Diamagnetism and the Landau bound combined

(a) A particle in the plane has H = Π² + V, where Π = p − A and ħ = 2m = 1. The field curl A is B = 4, and V = 3r² − 1/r. Enclose its lowest energy E₀ over all angular momenta.
(b) As in (a), with B = 8.

Bounds are rounded outwards (lower ones down, upper ones up). Gaps and percentages come from the rounded numbers as printed.

(a) As [Π₁, Π₂] = iB, Π² − B is a square. By the diamagnetic inequality also Π² ≥ div W − W² for any radial field W, with div W = W′ + W/r. Mixing them in shares θ and 1 − θ gives H ≥ U = V + θB + (1 − θ)(div W − W²).

θ = 0 with W = r + 1 has
  U = 3r² − 1/r + (−r² − 2r + 1 + 1/r) = 2r² − 2r + 1
  U − 1/2 = 2r² − 2r + 1/2 = 2(r − 1/2)² ≥ 0
so E₀ ≥ 1/2 = 0.5.

θ = 1/3 with W = r + 3/2 has
  U = 3r² − 1/r + (1/3)·4 + (2/3)(−r² − 3r − 1/4 + 3/(2r)) = 7r²/3 − 2r + 7/6
  U − 31/42 = 7r²/3 − 2r + 3/7 = (7/3)(r − 3/7)² ≥ 0
so E₀ ≥ 31/42 > 0.73.

Upper bound. Take A azimuthal, of size 2r. Radial states see the potential 7r² − 1/r. Take ψ = (1 + 7r/2)φ with φ = e^(−7r/2), so that ψ′/φ = −49r/4. Averaging over the normalized φ², ⟨rⁿ⁺¹⟩/⟨rⁿ⟩ = (n + 2)/7, so ⟨1/r⟩ = 7, ⟨r⟩ = 2/7, ⟨r²⟩ = 6/49, ⟨r³⟩ = 24/343 and ⟨r⁴⟩ = 120/2401. Then
  norm = ⟨49r²/4 + 7r + 1⟩ = 3/2 + 2 + 1 = 9/2
  kinetic = ⟨2401r²/16⟩ = 147/8
  potential = ⟨343r⁴/4 + 49r³ + 7r² − 49r/4 − 7 − 1/r⟩ = 30/7 + 24/7 + 6/7 − 7/2 − 7 − 7 = −125/14
and E₀ ≤ (147/8 − 125/14)/(9/2) = 529/252 < 2.10.

So 0.73 ≤ E₀ ≤ 2.10, a gap of 28% of ⟨Π²⟩ (4.92). Numerically (uncertified) E₀ ≈ 2.009. On the same scale the lower bounds 0.50 and 0.73 miss it by 31% and 26%, and the upper by 1.8%.

(b) θ = 0 with W = r + 1 has
  U = 3r² − 1/r + (−r² − 2r + 1 + 1/r) = 2r² − 2r + 1
  U − 1/2 = 2r² − 2r + 1/2 = 2(r − 1/2)² ≥ 0
so E₀ ≥ 1/2 = 0.5.

θ = 2/3 with W = r + 3 has
  U = 3r² − 1/r + (2/3)·8 + (1/3)(−r² − 6r − 7 + 3/r) = 8r²/3 − 2r + 3
  U − 21/8 = 8r²/3 − 2r + 3/8 = (8/3)(r − 3/8)² ≥ 0
so E₀ ≥ 21/8 > 2.62.

Upper bound. Take A azimuthal, of size 4r. Radial states see the potential 19r² − 1/r. The state ψ = e^(−a²r²/2) has ⟨rⁿ⁺²⟩/⟨rⁿ⟩ = (n + 2)/(2a²) and ⟨r⟩ = √π/(2a), and kinetic energy a². So ⟨H⟩ = a² + 19/a² − √π·a, which has a minimum near a = 2.35, and a = 5/2 gives E₀ ≤ 25/4 + 76/25 − 5√π/2 = 929/100 − 5√π/2 < 4.86.

So 2.62 ≤ E₀ ≤ 4.86, a gap of 26% of ⟨Π²⟩ (8.60). Numerically (uncertified) E₀ ≈ 4.630. On the same scale the lower bounds 0.50 and 2.62 miss it by 48% and 23%, and the upper by 2.7%.